Certifying the spin gap of an acyclic C₁₂H₁₄ non-Kekulé diradical in the Hubbard model

The molecule is C₁₂H₁₄, with the SMILES [CH2]C(=C)C=C([CH2])C(=C)C=CC=C. Its 12 carbons, numbered in that order, have one π orbital each, and the 11 bonds are 1–2–3, 4–5–6, 7–8, 9–10–11–12, 2–4, 5–7 and 7–9. The Hamiltonian is H = −t Σ hᵢⱼ + U Σ nᵢ↑nᵢ↓, where hᵢⱼ = Σσ (c†ᵢσ cⱼσ + h.c.) hops along a bond. Here t = 1 and U = 4, so energies are in units of t.

For 12 π electrons in this finite lattice model, E(S) is the lowest energy with total spin S. Which spin lies lowest, and by how much?

Bounds are rounded outwards (lower ones down, upper ones up). Gaps and ratios come from the rounded numbers.

The Hückel levels are ±2.16121, ±1.76601, ±1.47046, ±0.92978, ±0.42851 and 0 (twice), so 12 free electrons leave an open shell, with two in the two orbitals at 0. That level is spanned by |1⟩ − |3⟩ and |1⟩ − |4⟩ + |6⟩. Atoms 1, 3, 4, 6, 7, 10 and 12 form one sublattice, against five in the other, so Lieb's theorem gives S = 1, but not the size of the gap. The table has the first four of the seven possible spins.

S | multiplets | free electrons | E(S) ≤ (Lanczos vector)
0 | 226,512 | −13.51 | −6.002
1 | 382,239 | −13.51 | −6.190
2 | 196,625 | −12.65 | −5.800
3 | 44,044 | −10.80 | −4.968

The trial states suggest Δ = E(0) − E(1) ≈ 0.188, but a positive lower bound on Δ needs a lower bound on E(0) above −6.190. We minimize ⟨H⟩ over moments for which ⟨A†B⟩ is a positive semidefinite matrix, and verify the dual solution in interval arithmetic. The sector enters as ⟨A†Z⟩ = 0 for Z = Σnᵢ − 12 and the total Sᶻ − S and S⁺, which annihilate a multiplet's top state. Moments are averaged over particle–hole conjugation and the symmetry (1↔3). Rung 0 draws A and B from 1, cᵢσ, nᵢ, nᵢ↑nᵢ↓, cᵢ↑cᵢ↓ and the spins Sᵢ, and each later rung adds a family, all together with adjoints, spin-rotated images and i ↔ j.

rung | added | moments | seconds | E(0) ≥ | E(1) ≥ | Δ ≥ | Δ ≤
0 | – | 265 and 469 | 0.4 | −13.512 | −13.512 | −7.322 | 7.510
1 | nᵢ↓cᵢ↑ on the 12 atoms | 346 and 636 | 0.5 | −7.286 | −7.068 | −1.096 | 1.066
2 | Sᶻᵢcⱼ↑ + S⁻ᵢcⱼ↓ on the 11 bonds | 608 and 1195 | 2.1 | −6.593 | −6.514 | −0.403 | 0.512
3 | Sᶻᵢcₖ↑ + S⁻ᵢcₖ↓ on the 13 pairs i, k two bonds apart | 1119 and 2265 | 9.5 | −6.345 | −6.350 | −0.155 | 0.348
4 | c†ⱼ↓cᵢ↑cᵢ↓ on the 11 bonds | 1672 and 3426 | 25 | −6.337 | −6.342 | −0.147 | 0.340
5 | c†ᵢσ cⱼσ′ and cᵢσ cⱼσ′ on the 11 bonds | 1944 and 4063 | 40 | −6.314 | −6.328 | −0.124 | 0.326

No rung proves Δ > 0: the last leaves 0.312 between the bounds on E(0), which is 1.7 times the expected gap. The differences of each rung's two lower bounds, −0.218, −0.079, 0.005, 0.005 and 0.014 from rung 1 on, are only estimates, and rungs 1 and 2 have the sign opposite to the trial states'.

Fixing Sᶻ = 0 alone could never prove this order, since the triplet has such a component too. At rung 2 the bound with no condition on the spin is −6.639, against −6.593 for S = 0.

Some uncertified moments at rung 5, beside the symmetry-averaged trial states', are:

moment | S = 0, optimum | S = 0, trial | S = 1, optimum | S = 1, trial
⟨Sᶻ₁⟩ | 0.000 | 0.000 | 0.347 | 0.368
⟨Sᶻ₂⟩ | 0.000 | 0.000 | −0.130 | −0.156
⟨Sᶻ₄⟩ | 0.000 | 0.000 | 0.232 | 0.287
⟨Sᶻ₅⟩ | 0.000 | 0.000 | −0.084 | −0.115
⟨Sᶻ₆⟩ | 0.000 | 0.000 | 0.227 | 0.260
⟨Sᶻ₇⟩ | 0.000 | 0.000 | 0.028 | 0.048
⟨Sᶻ₈⟩ | 0.000 | 0.000 | −0.005 | −0.071
⟨Sᶻ₉⟩ | 0.000 | 0.000 | −0.009 | −0.029
⟨h₁₂⟩ | 0.918 | 1.028 | 0.925 | 0.942
⟨h₂₄⟩ | 0.861 | 0.420 | 0.850 | 0.798
⟨h₄₅⟩ | 0.945 | 1.145 | 0.910 | 0.872
⟨h₅₆⟩ | 1.006 | 0.770 | 1.053 | 1.091
⟨h₅₇⟩ | 0.686 | 0.642 | 0.674 | 0.615
⟨h₇₈⟩ | 1.130 | 1.195 | 1.139 | 1.218
⟨h₇₉⟩ | 0.799 | 0.706 | 0.788 | 0.700
⟨h₉,₁₀⟩ | 1.171 | 1.207 | 1.189 | 1.214
electrons per orbital at −0.92978 | 1.689 | 1.646 | 1.683 | 1.672
electrons per orbital at −0.42851 | 1.517 | 1.529 | 1.518 | 1.545
electrons per orbital at 0.00000 | 1.000 | 1.000 | 1.000 | 1.000
electrons per orbital at 0.42851 | 0.483 | 0.471 | 0.482 | 0.455

For other values of U the first rungs give these lower bounds on Δ.

U | E(1) ≤ | E(0) ≤ | difference | rung 1 | rung 2 | rung 3
1 | −11.012 | −10.872 | 0.140 | −0.308 | −0.100 | −0.032
2 | −8.988 | −8.795 | 0.193 | −0.655 | −0.231 | −0.085
8 | −3.556 | −3.432 | 0.124 | −1.137 | −0.396 | −0.126
16 | −1.855 | −1.788 | 0.067 | −0.766 | −0.243 | −0.051